The magnetization curve of the spin-(½, 2) Heisenberg comb

Each cell n ∈ ℤ has spins aₙ and bₙ of lengths ½ and 2 (ħ = 1), and

H = H₀ − h Sᶻ_total, with H₀ = Σₙ [aₙ·aₙ₊₁ + 2 aₙ·bₙ].

Bound M, the ground state's Sᶻ per cell, for h ≥ 0.

Bounds on energies, M and h are rounded outwards (lower ones down, upper ones up). Widths come from the printed bounds.

Let e(h) be the ground-state energy per cell. At h = 3, the translates of

K = 0.5 a₁·a₂ + 0.5 a₂·a₃ + 0.5 a₁·b₁ + 1.5 a₂·b₂ − 0.75 aᶻ₁ − 2.5 aᶻ₂ + 0.25 aᶻ₃ − bᶻ₁ − 2 bᶻ₂

add up to H. The lowest sectors of K begin at −6.465 for total Sᶻ = 3/2 (28 states), −7.489 for 5/2 (20), −7.406 for 7/2 (12) and −7.079 for 9/2 (5). So e(3) ≥ −7.489.

Below, L ≤ e comes in the same way from clusters of up to seven spins, with optimized weights. These are separate certificates, which are not printed, and L(3) = −7.4434 improves on the bound from K. A matrix-product state with ⟨H₀⟩ ≤ ε and magnetization m (both rounded safely) gives e ≤ U = ε − hm, rounded up. Reversing all spins shows that M ≥ 0 for h > 0. A ground state at h is a trial state at h′, so (h′ − h)M ≤ U(h) − L(h′), and the best h′ on each side gives the last column. A cluster certificate proves M = 2.5 for h > 6.702.

h | ε | m | U | L | proved M
0 | −3.141 | 0 | −3.141 | −3.153 | within ±1.18
0.6 | −2.9406 | 1.5 | −3.8406 | −3.8451 | 1.14 to 1.51
1.2 | −2.9406 | 1.5 | −4.7406 | −4.7427 | 1.4925 to 1.5013
1.8 | −2.9406 | 1.5 | −5.6406 | −5.6417 | 1.4965 to 1.5024
2.4 | −2.9406 | 1.5 | −6.5406 | −6.5421 | 1.4982 to 1.5047
3 | −2.9406 | 1.5 | −7.4406 | −7.4434 | 1.499 to 1.510
3.6 | −2.9406 | 1.5 | −8.3406 | −8.3466 | 1.49 to 1.71
4.2 | −1.772 | 1.7992 | −9.3286 | −9.364 | 1.63 to 1.97
4.8 | −1.1262 | 1.9436 | −10.4554 | −10.505 | 1.81 to 2.07
5.4 | −0.6033 | 2.0462 | −11.6527 | −11.696 | 1.91 to 2.15
6 | 0.0477 | 2.1602 | −12.9135 | −12.941 | 2.02 to 2.28
6.6 | 1.3139 | 2.3596 | −14.2594 | −14.277 | 2.19 to 2.49
7.2 | 2.25 | 2.5 | −15.75 | −15.75 | 2.5

The trial energy −2.9406 − 1.5h exceeds L(0.6) by at most 0.0045 and L(3.6) by at most 0.006, so 1.5 − 0.0045/(h − 0.6) ≤ M ≤ 1.5 + 0.006/(3.6 − h) in between. For 1.35 ≤ h ≤ 2.85, this keeps M within 1.494 to 1.508, where 3/2 is 3/5 of saturation. The trial state at h = 0.6 has, averaged over n, ⟨aᶻₙ⟩ = −0.256, ⟨bᶻₙ⟩ = 1.756, ⟨aₙ·aₙ₊₁⟩ = 0.025 and ⟨aₙ·bₙ⟩ = −1.483.

At h = 2.4, the rows 1.2 and 3 give (−4.7427 + 6.5406)/1.2 ≤ M ≤ (−6.5406 + 7.4434)/0.6. That interval depends on the cluster (a run of sites in the order a₁, b₁, a₂, …) as follows. The row a₁…a₃ beats the −7.489 of K on the same cluster, because K has simple weights in place of the optimal ones.

best of up to three clusters of each length, by the sum of both L | L(1.2) | L(3) | M(2.4) | width, as a part of saturation | time
a₁b₁a₂ | −4.77 | −7.478 | 1.475 to 1.563 | 3.5% | 0.06 s
a₁…b₂ | −4.763 | −7.463 | 1.481 to 1.538 | 2.3% | 0.07 s
a₁…a₃ | −4.7457 | −7.4475 | 1.495 to 1.512 | 0.68% | 0.2 s
a₁…b₃ | −4.7445 | −7.44491 | 1.496 to 1.508 | 0.48% | 0.6 s
first table (up to 7 spins) | −4.7427 | −7.4434 | 1.4982 to 1.5047 | 0.26% | 1 s

The rounded table can't prove an exactly flat plateau, but it limits how wide one can be. A state of magnetization M has ⟨H₀⟩ ≥ L + hM for every row of the first table. To be a ground state it must lie at or below every trial energy, which is possible only between the fields listed here for chosen values of M.

M | ⟨H₀⟩ ≥ | lowest h | highest h
1/2 | −3.153 | 0 | (−2.9406 + 3.153)/(1.5 − 0.5) ≤ 0.22
3/2 | −2.9417 | (−2.9417 + 3.141)/1.5 ≥ 0.13 | (−1.772 + 2.9417)/(1.7992 − 1.5) ≤ 3.91